Ground-state conditions on ⟨X⟩ for the transverse-field Ising ferromagnet on a bond-depleted simple cubic lattice, J = (−0.4, −1, −1), h = 2

Spins 1/2 with Pauli matrices X, Y, Z sit on an infinite simple cubic lattice with 1/9 of its bonds removed. Its 3D cell has three sites (A, B1, B2), and B2(−1,0,−1) is B2 shifted by (−1,0,−1) cells. Each cell's eight bonds form three symmetry classes:
class 1, J₁ = −0.4: B1–B2(−1,0,−1), B1–B2(0,−1,−1) (making chains)
class 2, J₂ = −1: A–B1(1,0,0), A–B1(0,1,0), A–B2(−1,0,0), A–B2(0,−1,0) (making one-dimensional strands)
class 3, J₃ = −1: A–B1, A–B2 (making three-site paths)
H = Σ J ZᵢZⱼ − h Σ Xᵢ counts each bond once, with h = 2. Bound x(B), the mean of ⟨X⟩ over the B sites, from both sides, for every periodic state that has the least energy per site, e.

Bounds and ranges are rounded outwards (lower ends down, upper ends up). Widths and percentages come from the printed numbers.

Let z₁, z₂, z₃ be the means of ⟨ZZ⟩ over each class and x(A), x(B) those of ⟨X⟩ over each letter's sites. Then e = −(4/15)z₁ − (4/3)z₂ − (2/3)z₃ − (2/3)x(A) − (4/3)x(B). A ground state is stationary, ⟨[H, O]⟩ = 0 for any local O. It is also stable, ⟨P†[H, P]⟩ ≥ 0, as no local operator P can lower its energy (Bratteli–Kishimoto–Robinson). Both conditions are linear in the state, so they survive averaging over symmetries.

Call B1 site 0 and its neighbours B2(−1,0,−1), B2(0,−1,−1), A(−1,0,0), A(0,−1,0), A sites 1 to 5. Then
  [H, Z₀]/2i = 2Y₀
  [H, Y₀]/2i = −2Z₀ + 0.4 X₀Z₁ + 0.4 X₀Z₂ + X₀Z₃ + X₀Z₄ + X₀Z₅
For P = aZ₀ + ibY₀, stability reads a²(2x(B)) + 2ab(2) + b²(2x(B) + 0.8 z₁ + 2z₂ + z₃) ≥ 0 for all real a and b. So x(B) > 0 and, since |⟨ZZ⟩| ≤ 1, the determinant gives 2x(B)² + 3.8 x(B) ≥ 2. That alone proves x(B) ≥ 0.429.
Stationarity of Y₀Z₁, with equivalent strings merged, is
  0.4 x(B) + 2⟨Y₀Y₁⟩ − 2z₁ + 0.4 ⟨X₀Z₁Z₂⟩ + ⟨X₀Z₁Z₃⟩ + ⟨X₀Z₁Z₄⟩ + ⟨X₀Z₁Z₅⟩ = 0.

Any state bounds e from above. These repeat a unit along the given cell vectors, perhaps with commuting or disjoint gates on top, so that interval arithmetic can evaluate them on the infinite lattice.
optimized unit | repeated by | e ≤
three unentangled spins | (1,0,0) (0,1,0) (0,0,1) | −2.7226
three spins with 8 commuting gates exp(−iθSᶻSᶻ), one a bond, in local axes | (1,0,0) (0,1,0) (0,0,1) | −2.7272
one 15-site cluster | (1,1,0) (1,−1,−1) (1,−2,1) | −2.7255
one 15-site cluster joined by three 4-site and one 3-site gate | (2,−1,0) (1,1,1) (0,1,−1) | −2.7267

The matrix ⟨P†Q⟩ over any list of operators is positive semidefinite in every state. A ground state averaged over symmetries keeps its energy, so entries can be equated under translations and 4 point operations, and many vanish or coincide by spin symmetries and time reversal. Optimizing over the remaining entries, or moments, is a semidefinite program, whose dual certificate is verified in interval arithmetic. Lists are centred on A and B1, with 1 included, and reach is the sum of an operator's sites' distances from the centre, in bonds. This positivity uses X, Y, Z to reach 2 (69+69); H's own bond strings to reach 3 (30+28); other Pauli strings on bonds to reach 1 (48+40). Stability uses X, Y, Z to reach 1 (21+18); bond strings to reach 1 (54+45). The equations come from those short products O of two listed operators whose commutator needs no new moment. Each row minimizes and maximizes x(B), and also e where no trial energy is assumed.
row | constraints | moments | equations | x(B) | width, of the possible 2 | e | seconds for x(B)
1 | positivity, and e at most the unentangled state's | 1019 | 0 | 0.418 to 0.610 | 9.6% | ≥ −2.7373 | 1
2 | positivity, and e at most the best trial state's | 1019 | 0 | 0.435 to 0.595 | 8.0% | ≥ −2.7373 | 1
3 | positivity and stationarity, with no trial state | 1019 | 20 | −0.991 to 0.991 | 99% | −2.7367 to 2.7367 | 1
4 | row 3, and stability for P on one site | 1019 | 20 | 0.495 to 0.941 | 22% | −2.7366 to −2.0144 | 1
5 | row 3, and stability for sums of one-site operators | 1019 | 20 | 0.497 to 0.930 | 22% | −2.7366 to −2.1331 | 1
6 | row 5, with bond strings in those sums | 1405 | 74 | 0.504 to 0.920 | 21% | −2.7351 to −2.2052 | 4
7 | row 6 without stationarity | 1405 | 0 | 0.503 to 0.927 | 21% | −2.7357 to −2.1882 | 3
8 | row 6, and e at most the best trial state's | 1405 | 74 | 0.504 to 0.534 | 1.5% | ≥ −2.7351 | 3
9 | row 8 with longer lists | 3561 | 104 | 0.504 to 0.522 | 0.90% | ≥ −2.7318 | 48

A row inherits any bound of a row whose constraints it includes, where that is tighter than its own solve gave. Row 9 takes X, Y, Z to reach 3 (177+174); H's own bond strings to reach 5 (92+95) for positivity. The trial energy alone (row 2) leaves a window of 0.16, stability and stationarity alone (row 6) leave 0.416, and together (row 8) they leave 0.03. With no wavefunction at all, the conditions prove e ≤ −2.2052, which is weaker than even the unentangled state.

The rows' certificates aren't printed. Row 9 gives the best lower bound on e, and a trial state the best upper one. So −2.7318 ≤ e ≤ −2.7272, which is 0.0046 to 0.0092 below the unentangled state's −2.7226. Quantum Monte Carlo on 1152 sites at temperature 1/10 gives an uncertified −2.7274 ± 0.0007.
The result is 0.504 ≤ x(B) ≤ 0.522, from row 9. The unentangled state has 0.497, which is ruled out, and the best trial state has 0.505. Row 8 also bounds other symmetry-averaged means:
mean | proved range
z₁ | 0.696 to 0.749
z₂ | 0.776 to 0.806
z₃ | 0.771 to 0.806
ZZ on A–A(1,0,0) (2 steps apart) | 0.816 to 0.863
ZZ on A–B1(0,0,1) (2 steps apart) | 0.740 to 0.804
ZZ on A–A(0,0,1) (3 steps apart) | 0.775 to 0.876

At other fields, row 6 needs no trial state to give:
h | x(B) | e | width of e's range, relative to its lower end
0.5 | 0.131 to 0.783 | −2.2956 to −0.7405 | 68%
1 | 0.259 to 0.837 | −2.3825 to −1.2471 | 48%
1.5 | 0.384 to 0.886 | −2.5284 to −1.7295 | 32%
2.5 | 0.618 to 0.942 | −3.0023 to −2.6810 | 11%
3 | 0.727 to 0.957 | −3.3313 to −3.1595 | 5.2%
4 | 0.908 to 0.974 | −4.1632 to −4.1267 | 0.88%